Finite-size gap criteria for an AKLT chain with biaxial anisotropy

On an infinite chain with the Cartesian spin-1 states |x⟩, |y⟩, |z⟩, Ω has amplitudes ⋯A(s₁)A(s₂)⋯, where
A(x) = [[0,1], [1,0]]
A(y) = [[0,2], [−2,0]]
A(z) = [[4,0], [0,−4]]
In H = Σhᵢ, each h projects 2 adjacent sites on the kernel of their density matrix in Ω. Bound the bulk gap Δ.

All bounds are rounded outwards (lower ones down, upper ones up). The percentage width comes from the printed bounds, as does the factor after “at least”, which is rounded down.

The entries of A(s₁)A(s₂) give the 2-site states that occur in Ω:
(1,1): |xx⟩ − 2|xy⟩ + 2|yx⟩ − 4|yy⟩ + 16|zz⟩
(1,2): −4|xz⟩ − 8|yz⟩ + 4|zx⟩ + 8|zy⟩
(2,1): 4|xz⟩ − 8|yz⟩ − 4|zx⟩ + 8|zy⟩
(2,2): |xx⟩ + 2|xy⟩ − 2|yx⟩ − 4|yy⟩ + 16|zz⟩
They span 4 of 9 dimensions. Products of length 2 span all 2×2 matrices and 3 sites have exactly 4 zero-energy states. So on any longer stretch those differ only by their end indices, and Ω is the infinite chain's only one. The range of h is the orthogonal complement, spanned by these orthogonal vectors (squared norms in brackets):
φ₁ = 4|xx⟩ + |yy⟩ (17); φ₂ = 16|xx⟩ − 64|yy⟩ − 17|zz⟩ (4641)
φ₃ = |xy⟩ + |yx⟩ (2)
φ₄ = |xz⟩ + |zx⟩ (2)
φ₅ = |yz⟩ + |zy⟩ (2)

H² is H plus anticommutators, and only those of overlapping terms can be negative. Projectors obey {h₁,h₂} ≥ −c(h₁ + h₂), where c² is the largest eigenvalue x < 1 of h₁h₂. Its distinct blocks with such an x above 0, with the inner products of the unnormalized vectors:
φ₁|x⟩, φ₂|x⟩, φ₃|y⟩, φ₄|z⟩ against |x⟩φ₁, |x⟩φ₂, |y⟩φ₃, |z⟩φ₄: [[16,64,1,0], [64,256,−64,−17], [1,−64,1,0], [0,−17,0,1]]; (298116x − 73441)(4x − 1)(x − 1)² = 0; x = 1/4
φ₁|y⟩, φ₂|y⟩, φ₃|x⟩, φ₅|z⟩ against |y⟩φ₁, |y⟩φ₂, |x⟩φ₃, |z⟩φ₅: [[1,−64,4,0], [−64,4096,16,−17], [4,16,1,0], [0,−17,0,1]]; (298116x − 58081)(4x − 1)(x − 1)² = 0; x = 1/4
φ₁|z⟩, φ₂|z⟩, φ₄|x⟩, φ₅|y⟩ against |z⟩φ₁, |z⟩φ₂, |x⟩φ₄, |y⟩φ₅: [[0,0,4,1], [0,289,16,−64], [4,16,1,0], [1,−64,0,1]]; (298116x − 57121)(4x − 1)(x − 1)² = 0; x = 1/4
φ₃|z⟩, φ₄|y⟩, φ₅|x⟩ against |z⟩φ₃, |y⟩φ₄, |x⟩φ₅: [[0,1,1], [1,0,1], [1,1,0]]; (4x − 1)²(x − 1) = 0; x = 1/4
So c ≤ 1/2: H² ≥ (1 − 2c)H just fails.

Finite-size criteria. Let εₘ be the least nonzero level of m consecutive terms. Here ε₂ ≥ 1/2, so for weights wⱼ the translates of (Σwⱼhⱼ)² sum to at least ε₂(Σwⱼ)²H/2, by Cauchy–Schwarz. That sum counts the products of terms n apart with weight qₙ = Σwⱼwⱼ₊ₙ. Compared with q₁H², it lacks only products of commuting terms, which are ≥ 0, and h² = h bounds its excess.
Knabe's flat weights: w = (1, 1), q = (2, 1), so H² + H ≥ (2²/2)·1/2H, which is empty unless ε₂ > 1/2.

The transfer map E(X) = ΣA(s)XA(s)ᵀ is [[16,5], [5,16]] on X₁₁,X₂₂ and [[−16,−3], [−3,−16]] on X₁₂,X₂₁. From (x + 19)(x + 13)(x − 11)(x − 21) = 0 its top eigenvalue is λ = 21, with left eigenvector L = diag(1, 1) and right R = diag(1, 1). The next in modulus is −19, so the correlation length is 9.99.

Upper bound. Superpose, with phases zˣ = e^(ikx), the states in which site x has B in place of A, where B(x) = 0, B(y) = e₁₁, B(z) = e₁₂ − e₂₁ in matrix units eᵢⱼ. A term of H feels only the copies with B under it, and each φ contributes:
φ | N = ⟨φ|BA + zAB⟩ | tr(N†LNR)/‖φ‖²
φ₁ | 2e₁₂ − 2ze₂₁ | 8/17
φ₂ | (−60−68z)e₁₂ + (68+60z)e₂₁ | 16448/4641 + (320/91) cos k
φ₃ | e₁₂ + ze₂₁ | 1
φ₄ | (1−z)e₁₁ + (−1+z)e₂₂ | 2 − 2 cos k
φ₅ | (2+2z)e₁₁ + (−2−2z)e₂₂ | 8 + 8 cos k
The sum 4099/273 + (866/91) cos k, over λ²tr(LR) = 882, is the energy per site: 0.006234 at k = π. Copies 0,1,2,3 sites apart overlap by 1/14, −8/147, 22/441, −328/7203, and the Fourier sum of all overlaps is the squared norm per site, 5/4. So Δ ≤ 0.00499. The single mode Σₓe^(ikx)(Oₓ − ⟨O⟩)Ω with O = |z⟩⟨y| and k = π gives 0.0168. Optimizing B on 1, 2, 3, 4, 5 sites (8, 24, 72, 216, 648 parameters, 1 s) gives Δ ≤ 0.00499, 0.00499, 0.00499, 0.00499, 0.00499 at k = π.

The lower bounds from each length follow, but no length makes a finite-size criterion positive. A semidefinite program also finds a γ for which H² − γH splits into positive m-term pieces and positive distant products, so Δ ≥ γ.
m | largest matrix | εₘ ≥ | unknowns in the program | γ | seconds
2 | 7 | 1/2 | 6 | none | <0.01
3 | 21 | 0.2946 | 78 | 0.00255 | 0.03
4 | 61 | 0.1939 | 780 | 0.00368 | 0.3
5 | 183 | 0.1376 | 7260 | 0.00425 | 71
6 | 547 | 0.1031 | – | not run | 1

So 0.00425 ≤ Δ ≤ 0.00499, a width of 15% of the upper bound. The level ε₆ exceeds Δ by a factor of at least 20.

Multiplying A(x) by t and rebuilding h gives these brackets, from γ on 4 terms and B on 4 sites:
t | correlation length | Δ
1/3 | 90.0 | 0.0000453 to 0.0000618
1/2 | 40.0 | 0.000229 to 0.000313
1 | 9.99 | 0.00368 to 0.00499
2 | 2.47 | 0.0583 to 0.0755
3 | 3.10 | 0.0474 to 0.0495